Gap of an XYZ ferromagnet at its factorizing field on the anisotropic honeycomb lattice

Spins ½ sit on the anisotropic honeycomb lattice (each site has 2 zigzag bonds and 1 vertical bond). H sums a term h over the bonds: P + (1/2)Q on zigzag bonds and 2P + 2Q on vertical bonds, where P projects on 2|↑↑⟩ − 3|↓↓⟩ and Q on the singlet. Bound the least nonzero level Δ in the limit of large tori.

All bounds are rounded outwards (lower ones down, upper ones up). The percentage width comes from the printed bounds.

In Pauli matrices, h = 3/8 − (37/104)XX′ + (11/104)YY′ + (1/8)ZZ′ − (5/52)(Z + Z′) on zigzag bonds and h = 1 − (25/26)XX′ − (1/26)YY′ − (5/26)(Z + Z′) on vertical bonds. The two uniform products of |↑⟩ ± (√6/3)|↓⟩ have zero energy, and overlap by 1/5 per site.

Upper bounds. Call one ground state's spin 0 and the orthogonal spin 1. Then h on zigzag bonds gives 01 the energy 37/52 and 11 the energy 1/13, with amplitude 11/52 for 01 ↔ 10 and −√6/13 for 01 ↔ 11; h on vertical bonds gives 01 the energy 25/13 and 11 the energy 2/13, with amplitude −1/13 for 01 ↔ 10 and −2√6/13 for 01 ↔ 11. Waves of a few flips become orthogonal to both ground states on large tori. One flip spread evenly over all sites costs 2 × 12/13 + 1 × 24/13 = 48/13. The normalized uniform waves of one flip, two on zigzag bonds and two on vertical bonds have the matrix [[48/13,−2√6/13,−4√3/13], [−2√6/13,139/26,0], [−4√3/13,0,3]], whose lowest level gives Δ ≤ 2.70. The best one-flip Bloch wave found gives Δ ≤ 2.85. Bloch waves of all configurations within 1, 2 moves of one flip (5, 17 per cell, 0.02 s) give 2.39, 2.35, and 52.8% of the best one's weight is on single flips. Allowing up to 5 moves gains nothing in the first 3 digits.

Lower bounds come from H² ≥ γH. In H², products of disjoint bonds are ≥ 0, and adjacent ones obey {h,h′} ≥ −c(h + h′), with c set by the worse parity sector of three spins:
vertical then zigzag, on ↑↑↑, ↓↓↑, ↓↑↓, ↑↓↓: h + h′ = [[48,−48,0,−24], [−48,85,−13,0], [0,−13,65,−52], [−24,0,−52,88]]/52, {h,h′} = [[256,−348,468,−504], [−348,468,−403,457], [468,−403,338,−637], [−504,457,−637,936]]/676, c = 0.2929 ≤ 0.293
zigzag then zigzag, on ↓↑↑, ↑↓↑, ↑↑↓, ↓↓↓: h + h′ = [[29,−13,0,−24], [−13,26,−13,0], [0,−13,29,−24], [−24,0,−24,72]]/52, {h,h′} = [[416,−377,745,−1176], [−377,338,−377,624], [745,−377,416,−1176], [−1176,624,−1176,2592]]/2704, c = 0.2182 ≤ 0.219
Also (1/2)h ≤ h² ≤ h on zigzag bonds and h² = 2h on vertical bonds. So the weakest bonds, the zigzag ones, are left with γ = 1/2 − 2 × 0.219 − 2 × 0.293 ≈ −0.52, which proves nothing.

Knabe's argument squares the star of bonds at each site, which counts each adjacent pair once and each h² twice. The star of 3 has gap ≥ 0.644. Then the weakest bonds, the vertical ones, are left with γ = 0.644 + 0.644 − 2 ≈ −0.71, which proves nothing.
The hexagons of bonds have gap ≥ 1.081. Square each instead, correct the count of h², and pay c for the adjacent pairs left over. Then the weakest bonds, the vertical ones, are left with γ = 2 × 1.081 − 2, and Δ ≥ 0.162.

A semidefinite program instead splits H² − γH, sharing out its nearby products and each P and Q among clusters so that every cluster's operator is ≥ 0:
clusters added | shapes so far | unknown weights | Δ ≥ | seconds
three connected sites | 2 | 6 | fails (≈ −0.047) | 0.01
a site with its neighbours and all their mutual bonds | 3 | 12 | 0.485 | 0.04
loops of 6 sites | 4 | 22 | 1.38 | 0.09
all connected sets of 4 | 9 | 55 | 1.40 | 0.1
all connected sets of 5 | 19 | 183 | 1.44 | 0.2
Without the products of disjoint bonds, the last row would give 0.486.

So 1.44 ≤ Δ ≤ 2.35, a width of 39% of the upper bound.